Rydberg blockade on a 24-site patch of the maple-leaf lattice, at detuning Δ = 3

24 atoms sit on a triangular grid of spacing 1 (dots are empty):
 .   .   1   .   .   .
   .   2   3   4   5
 6   7   8   9  10   .
  11  12   .  13  14
 .  15  16  17  18  19
  20  21  22  23   .
 .   .   .  24   .   .
A radius of 1.9 blockades 84 pairs. No such pair may be doubly excited. In units of half the Rabi frequency, H = −Σ σˣᵢ − Δk on the allowed configurations, where k counts excited atoms and Δ = 3. Bound the lowest energy E₀.

Bounds, including those on Hψ/ψ, ⟨k⟩ and the cliques' levels, are rounded outwards (lower ones down, upper ones up). Widths come from the printed bounds.

Keeping the blockade only inside the cliques {1,2,3,8}, {4,5,9,10}, {6,7,11,12}, {13,14,18,19}, {15,16,20,21}, {17,22,23,24} enlarges the space, which can only lower the energy. Each clique is then a superatom whose drive grows as √size, with lowest level −(3 + √(9 + 4×4))/2 = −4, so E₀ ≥ −6×4 = −24.

Off-diagonal elements are ≤ 0, so E₀ ≥ min Hψ/ψ for any ψ > 0 (Barta). The N(k) configurations with k excitations leave at most F(k) atoms free to be excited. Take ψ = 1ᵏ. Then Hψ/ψ (last column) is lowest for an excited set that leaves the most free:
k | N | such a set | its free atoms | F | −k − 3k − F ≥
0 | 1 | {} | {1…24} | 24 | −24
1 | 24 | {1} | {5,6,7,9…24} | 19 | −23
2 | 192 | {1,5} | {6,7,11,12,13,15…24} | 15 | −23
3 | 636 | {1,5,6} | {13,15…24} | 11 | −23
4 | 897 | {1,5,6,19} | {15,16,17,20,21,22,24} | 7 | −23
5 | 498 | {1,5,6,15,24} | {13,18,19} | 3 | −23
6 | 79 | {1,5,6,13,15,24} | {} | 0 | −24
So this ψ gives E₀ ≥ −24.00. From above, ψ = 2.4ᵏ weights the rows by N×5.76ᵏ, mostly k = 3 (1.7%), k = 4 (13.8%), k = 5 (44.1%) and k = 6 (40.3%). The unrounded weights give ⟨k⟩ ≥ 5.228, so E₀ ≤ −(3 + 2/2.4)⟨k⟩ ≤ −20.04.

Now let ψ be any function of k. Barta gives E₀ ≥ −23.23 if every ratio r(k) = ψ(k+1)/ψ(k) has F(k)r(k) ≤ 23.23 − 3k − k/r(k−1). Rounding each down:
  r(0) = 23.23/24 → 0.967
  r(1) = (23.23 − 3 − 1/0.967)/19 → 1.01
  r(2) = (23.23 − 6 − 2/1.01)/15 → 1.016
  r(3) = (23.23 − 9 − 3/1.016)/11 → 1.025
  r(4) = (23.23 − 12 − 4/1.025)/7 → 1.046
  r(5) = (23.23 − 15 − 5/1.046)/3 → 1.149
and finally 23.23 − 18 − 6/1.149 ≈ 0.0081 ≥ 0. This is a tridiagonal eigenproblem with squared off-diagonals (k+1)F(k) = 24, 38, 45, 44, 35, 18. Rayleigh's upper bound replaces F(k) by its mean (k+1)N(k+1)/N(k), giving 24, 2²×192/24 ≈ 32.0, 3²×636/192 ≈ 29.8, 4²×897/636 ≈ 22.6, 5²×498/897 ≈ 13.9, 6²×79/498 ≈ 5.71.

Barta's and Rayleigh's bounds, each optimized separately, with parameters counted after symmetry and widths relative to the 3.4905 that driving provably gains below −18:
  ψ(k), from the two tridiagonal eigenvalues (6 parameters): [−23.2251, −20.1517], 88%
  a factor per excited atom (4 parameters): [−24.0000, −21.3699], 75%
  × a function of k (9 parameters): [−22.9778, −21.3728], 46%
  × a factor per free atom (13 parameters, 0.1 s): [−21.8743, −21.4808], 11%
  × pair factors at distance 2 in the blockade graph (33 parameters, 0.2 s): [−21.6602, −21.4869], 5.0%
  eigenvector (all 2327 configurations): [−21.4906, −21.4905]

Eigenvectors also give E₀ ≥ −20.2247 at Δ = 2.75 and −22.7821 at 3.25. By concavity in Δ, the ground state's ⟨k⟩ lies between 4(21.4905 − 20.2247) = 5.0632 and 4(22.7821 − 21.4905) = 5.1664. So a measurement finds one of the 79 maximum independent sets with probability ≥ ⟨k⟩ − 5 ≥ 0.0632 (numerically 0.39).